Ten quantum particles joined as a tree with four leaves: bounds from springs

Ten distinguishable particles of mass 1 move in the three-dimensional continuum at zero total momentum. They are bonded along 1–2, 1–3, 2–6, 2–10, 3–4, 4–5, 6–7, 6–9, 7–8, and H = Σpᵢ²/2mᵢ + Σ_bonds v(r), with ħ = 1. Bound the ground-state energy E for v = √r and v = r.

Bounds are rounded outwards (lower ones down, upper ones up), and the constants in their formulas in the safe direction. Percentages come from the printed numbers.

If the kinetic energy is at least Σap², with each p conjugate to its bond, then E is at least the sum of the lowest levels e(a) of ap² + v. The naive split divides each particle's 1/2m equally among its bonds. Any springs kr²/2 on the bonds give a split that wastes nothing: if their ground state has ⟨r²⟩ = (3/2)D on a bond, then a = kD²/2 and p = Σₗ⟨rₗ·r⟩pₗ/⟨r²⟩ (optimized Hall–Post). In the tables D, a and e are rounded down in turn, and sums count each bond of a row. For k = 1 the normal modes' z = ω² solve (z − 1)(z − 2)(z⁷ − 15z⁶ + 87z⁵ − 245z⁴ + 344z³ − 224z² + 61z − 5) = 0, and are 0.140, 0.425, 0.693, 1, 2, 2.26, 3.15, 3.64, 4.70, so Σω = ΣD ≈ 11.6.
bonds | naive a | D | a
1–2 | 1/4 + 1/6 = 5/12 | 1.238372 | 0.766782
1–3 | 1/4 + 1/4 = 1/2 | 1.277506 | 0.816010
2–6 | 1/6 + 1/6 = 1/3 | 1.200773 | 0.720927
2–10 | 1/6 + 1/2 = 2/3 | 1.323258 | 0.875505
3–4 | 1/4 + 1/4 = 1/2 | 1.292514 | 0.835296
4–5 | 1/4 + 1/2 = 3/4 | 1.357967 | 0.922037
6–7 | 1/6 + 1/4 = 5/12 | 1.254915 | 0.787405
6–9 | 1/6 + 1/2 = 2/3 | 1.323809 | 0.876235
7–8 | 1/4 + 1/2 = 3/4 | 1.355078 | 0.918118

For v = √r, scaling gives e(a) ≥ 1.83339 a^(1/5). The best springs obey k ∝ 1/D^(3/4), solved by iteration (0.1 s) and rounded.
bond | naive e | e at k = 1 | tuned k | D | a | e
1–2 | 1.538 | 1.73855 | 0.97 | 1.25969 | 0.76960 | 1.73983
1–3 | 1.596 | 1.76032 | 0.94 | 1.31720 | 0.81545 | 1.76008
2–6 | 1.471 | 1.71724 | 1 | 1.20829 | 0.72998 | 1.72153
2–10 | 1.690 | 1.78528 | 0.9 | 1.39062 | 0.87022 | 1.78312
3–4 | 1.596 | 1.76857 | 0.92 | 1.34812 | 0.83601 | 1.76887
4–5 | 1.730 | 1.80386 | 0.87 | 1.45381 | 0.91940 | 1.80283
6–7 | 1.538 | 1.74781 | 0.95 | 1.28994 | 0.79037 | 1.74912
6–9 | 1.690 | 1.78557 | 0.9 | 1.39169 | 0.87156 | 1.78366
7–8 | 1.730 | 1.80233 | 0.87 | 1.44939 | 0.91381 | 1.80063
Summing over bonds gives E ≥ 14.579 (naive), 15.90953 (k = 1) and 15.90967 (tuned k). Parabolas α + 0.162 kr²/2 that touch v lie above it, so envelope theory gives Σα + (3/2)Σω ≤ 10.094 + 16.746 × √0.162, and E ≤ 16.835. A Gaussian with variances sD has ⟨H⟩ ≤ 4.1865/s + 11.951 s^(1/4), so E ≤ 15.982 at s = 1.31. Write it as exp(−ρ²/4s). Any function of this hyperradius ρ sees at most −0.62023∇² + 5.2796 √ρ in 27 dimensions, the operator that reproduces those terms, so E ≤ 15.972. On a tree, a product of two-body ground states has no cross terms, so E ≤ 9 e(1) ≤ 16.501, as e(1) ≤ 1.8334.
Thus 15.90967 ≤ E ≤ 15.972. Relative to the best upper bound, the three splits fall short by 8.7%, 0.39% and 0.39%, and the envelope misses by 5.4%. Tuning the springs closes under 1% of the gap left at k = 1.

For v = r, scaling gives e(a) ≥ 2.3381 a^(1/3). The best springs obey k ∝ 1/√D, solved by iteration (0.1 s) and rounded.
bond | naive e | e at k = 1 | tuned k | D | a | e
1–2 | 1.746 | 2.14003 | 0.98 | 1.252271 | 0.768409 | 2.14154
1–3 | 1.855 | 2.18488 | 0.96 | 1.303395 | 0.815442 | 2.18437
2–6 | 1.621 | 2.09649 | 1 | 1.205280 | 0.726349 | 2.10173
2–10 | 2.042 | 2.23674 | 0.94 | 1.362481 | 0.872486 | 2.23416
3–4 | 1.855 | 2.20196 | 0.95 | 1.326489 | 0.835797 | 2.20240
4–5 | 2.124 | 2.27568 | 0.92 | 1.414627 | 0.920537 | 2.27445
6–7 | 1.746 | 2.15904 | 0.97 | 1.275284 | 0.788779 | 2.16030
6–9 | 2.042 | 2.23736 | 0.94 | 1.363279 | 0.873508 | 2.23504
7–8 | 2.124 | 2.27245 | 0.93 | 1.403585 | 0.916073 | 2.27076
Summing over bonds gives E ≥ 17.155 (naive), 19.80463 (k = 1) and 19.80475 (tuned k). Parabolas α + 0.675 kr²/2 that touch v lie above it, so envelope theory gives Σα + (3/2)Σω ≤ 6.990 + 17.025 × √0.675, and E ≤ 20.978. A Gaussian with variances sD has ⟨H⟩ ≤ 4.2563/s + 16.514 √s, so E ≤ 19.862 at s = 0.643. Functions of its hyperradius see at most −0.63057∇² + 3.2077 ρ in 27 dimensions, so E ≤ 19.854. On a tree, a product of two-body ground states has no cross terms, so E ≤ 9 e(1) ≤ 21.043, as e(1) ≤ 2.33811.
Thus 19.80475 ≤ E ≤ 19.854. Relative to the best upper bound, the three splits fall short by 14%, 0.25% and 0.25%, and the envelope misses by 5.7%. Tuning the springs closes under 1% of the gap left at k = 1.